Anticommutation bounds for the Γ model on a triangle of triangles

With Pauli matrices X, Y, Z on 9 sites, H is the sum of
−YᵢZⱼ − ZᵢYⱼ on i–j = 1–9, 2–3, 4–6, 7–8
−XᵢZⱼ − ZᵢXⱼ on i–j = 1–2, 3–4, 5–6, 7–9
−XᵢYⱼ − YᵢXⱼ on i–j = 1–3, 4–5, 6–7, 8–9
Bound its lowest eigenvalue E₀.

Bounds, including those on the stars' eigenvalues, are rounded outwards (lower ones down, upper ones up). Percentages come from the printed bounds.

The 24 terms alone give E₀ ≥ −24×1 = −24. If strings P anticommute in pairs, (Σ cP)² = Σ c². Split H into such groups, and add up their minima:
  −Y₁Z₉ − X₁Z₂ ≥ −√2
  −Z₁Y₉ − Y₈X₉ ≥ −√2
  −Y₂Z₃ − X₃Z₄ − X₁Y₃ ≥ −√3
  −Z₂Y₃ − Z₁X₂ − Y₁X₃ ≥ −√3
  −Y₄Z₆ − Z₅X₆ − Y₆X₇ ≥ −√3
  −Z₄Y₆ − Z₃X₄ − Y₄X₅ ≥ −√3
  −Y₇Z₈ − Z₇X₉ − X₈Y₉ ≥ −√3
  −Z₇Y₈ − X₇Z₉ − X₆Y₇ ≥ −√3
  −X₅Z₆ − X₄Y₅ ≥ −√2
So E₀ ≥ −3×√2 − 6×√3 ≥ −14.635.

Halving some terms between two groups does better:
  −Y₁Z₉ − Z₇X₉ − X₈Y₉ ≥ −√3
  −Z₁Y₉ − X₁Z₂ − 0.5Y₁X₃ ≥ −1.5
  −Y₂Z₃ − X₃Z₄ − X₁Y₃ ≥ −√3
  −Z₂Y₃ − Z₁X₂ − 0.5Y₁X₃ ≥ −1.5
  −Y₄Z₆ − Z₅X₆ − Y₆X₇ ≥ −√3
  −0.5Z₄Y₆ − Z₃X₄ − Y₄X₅ ≥ −1.5
  −0.5Z₄Y₆ − X₅Z₆ − X₄Y₅ ≥ −1.5
  −Y₇Z₈ − 0.5X₇Z₉ − Y₈X₉ ≥ −1.5
  −Z₇Y₈ − 0.5X₇Z₉ − X₆Y₇ ≥ −1.5
So E₀ ≥ −3×√3 − 6×1.5 ≥ −14.197.

Or split H into stars, each with half of each of one site's bonds. Their lowest eigenvalues are at least −1.708 for {1,3,4,6,7,9} and −1.367 for {2,5,8}, so E₀ ≥ −14.349.

From above, take a stabilizer state with Z₂Y₃ = X₁Z₂ = X₄Y₅ = Y₄X₅ = X₆Y₇ = Y₆X₇ = X₈Y₉ = Y₈X₉ = +1. Then X₁Y₃ = Z₂Y₃·X₁Z₂ = +1. The other 15 terms average 0, as each anticommutes with one of these (Y₁Z₉ with X₁Z₂, Z₁Y₉ with X₁Z₂, Y₂Z₃ with X₁Z₂, Y₄Z₆ with X₄Y₅, Z₄Y₆ with X₄Y₅, Y₇Z₈ with Y₆X₇, Z₇Y₈ with X₆Y₇, Z₁X₂ with Z₂Y₃, …). So E₀ ≤ −9×1 = −9.

Diagonalization certifies −12.63259 ≤ E₀ ≤ −12.63258. Relative to that upper bound, the groups are 12% off, the stars 14% and the stabilizer state 29%. A moment bound minimizes ⟨H⟩ requiring only ⟨O†O⟩ ≥ 0, for O in the span of 1 and:
  the 27 single Paulis (180 moments after symmetry): no gain over −24
  the 24 terms, knowing only which anticommute (Lovász): E₀ ≥ −14.139, 12% off
  the terms, with their true products (228 moments): E₀ ≥ −14.042, 11% off
  + all strings on a site or bond (2025 moments, 3 s): E₀ ≥ −13.159, 4.2% off
  + products of touching terms (3507 moments, 12 s): E₀ ≥ −12.859, 1.8% off

Uncertified means of each type of term:
term | Lovász | last relaxation | a ground state
YZ | 0.579 | 0.510 | 0.499
ZY | 0.600 | 0.561 | 0.554
XZ | 0.599 | 0.558 | 0.551
ZX | 0.579 | 0.514 | 0.502
XY | 0.579 | 0.513 | 0.502
YX | 0.599 | 0.558 | 0.551